Is there a gap in a qutrit chain with the move 01 ↔ 12?

Each site of an infinite chain has the states |0⟩, |1⟩, |2⟩, and H = Σhᵢ, where hᵢ acts on 2 consecutive sites as P₁ + (1/2)P₂, with orthogonal projectors on
P₁: |01⟩ − 2|12⟩
P₂: the span of |11⟩, |20⟩, |21⟩
Bound Δ, the infimum of the positive spectrum over all finite defects and domain walls between zero-energy states.

All bounds are rounded outwards (lower ones down, upper ones up). The percentage width comes from the printed bounds, as does the percentage after “at least”, which is rounded down.

The moves conserve the count N(1). Up to period 3, the repeating patterns on which no term acts are 0 and 2.

Upper bounds. H maps a finite defect in such patterns only to other shapes and positions of it, and any positive level among these is at least Δ (z is the Bloch phase per step, tried at ±1). A search of hundreds of defects for low levels gave these examples:
- …222 01 000… and …222 12 000… form a closed class, which stays in place. On it 10H = [[7,−4], [−4,18]]. Here the lowest level is (25 − √185)/20 ≤ 0.5700.
- …222 000… cannot move. On it H = 1/2.
- …000 1 222… only hops, in steps of 1. On it 5H = 5 − 2z − 2z⁻¹. At z = 1 this is 1/5.
- …000 1 000… reaches more than 1000 shapes. Keeping 3, 10, 40, 200, 1000 of them, always adding the narrowest neighbour (widths up to 3, 10, 40, 200, 1000), and minimizing ⟨H²⟩/⟨H⟩, which ignores zero modes, gives Δ ≤ 0.0905, 0.0769231, 0.0769231, 0.0769231, 0.0769231.

On 3 sites, h₁+h₂ splits the strings on which it acts into connected classes:
001 012 122: [[1,−2,0], [−2,5,−2], [0,−2,4]]/5, eigenvalues 0, 3/5, 7/5
010 120 (and 1 more with this spectrum): [[2,−4], [−4,13]]/10, characteristic polynomial 10x² − 15x + 1, eigenvalues (15 − √185)/20, (15 + √185)/20
011 121 (and 1 more with this spectrum): [[7,−4], [−4,13]]/10, eigenvalues 1/2, 3/2
020 (and 7 more with this spectrum): 1/2
111 (and 1 more with this spectrum): 1

A short certificate, checked exactly, is M = 0.015{h₁,h₂} + 0.57{h₂,h₃} + 0.415{h₃,h₄} + 0.3{h₁,h₃} + 0.7{h₂,h₄} + {h₁,h₄} + ΣᵢΣ_P aᵢ(P) g(P) Pᵢ ≥ 0, where h = Σg(P) P:
projector | g | a₁, a₂, a₃, a₄ | g − Σa
P₁ | 1 | 0.04, 0.416, 0.424, 0.095 | 0.025
P₂ | 1/2 | 0.004, 0.043, 0.27, 0.158 | 0.025
The anticommutators have total weight 1 at each distance up to 3, as in H², and farther terms commute and have products ≥ 0. So the translates of M add up to at most H² − 0.025H, and Δ ≥ 0.025.

Lower bounds. Let εₘ be the least nonzero level of m consecutive terms with open ends. Terms more than 1 apart commute, so their products are ≥ 0, and ‖h‖ ≤ 1. Squaring the block and adding its translates, as Knabe did, then gives Δ ≥ (mεₘ − 1)/(m − 1), which no length below makes positive. More flexibly, a semidefinite program makes Σᵢⱼhᵢhⱼ/(m − |i − j|) − γΣhᵢ/m + Y⊗1 − 1⊗Y ≥ 0 on the block, where Y acts on the excited states of m − 1 terms, within each class of strings that they connect. Over all translates Y cancels and only distant products are missing, so H² ≥ γH and Δ ≥ γ.
m | largest matrix | εₘ ≥ | in the class of | unknowns in Y | γ | seconds
2 | 3 | 0.0699 | 010 | 4 | fails (≈ −0.14) | 0.02
3 | 4 | 0.0142 | 1001 | 25 | 0.0580 | 0.1
4 | 6 | 0.00331 | 10001 | 105 | 0.07596 | 0.8
5 | 9 | 0.000808 | 100001 | 392 | 0.076833 | 2
6 | 12 | 0.000200 | 1000001 | 1412 | 0.0769146 | 7

What mattered at m = 6. Each version of that inequality is limited by a worst block state (uncertified), whose products at distance 0, 1, … add up to about the best γ, in units of its energy. With Y = 0 it has 50, 36, 10, 3, 1, <1% of its energy on successive terms, whereas Y forces equal shares.
version | % of its energy in the leading parts of h | products by distance | γ
Y = 0 | P₁: 50, P₂: 50 | 0.752, −0.900, ≈0, ≈0, ≈0, ≈0 | none
no products beyond distance 1 | P₂: 64, P₁: 36 | 0.682, −0.790 | none
full | P₂: 62, P₁: 38 | 0.6923, −0.6518, 0.0330, 0.0031, 0.0003, ≈0 | 0.0769146

So 0.0769146 ≤ Δ ≤ 0.0769231, a width of 0.011% of the upper bound. The level ε₆ ≤ 0.000201, with 55, 34, 8, 2, 1, <1% of its energy on successive terms, lies at least 99% below Δ: the ends put it inside the bulk gap.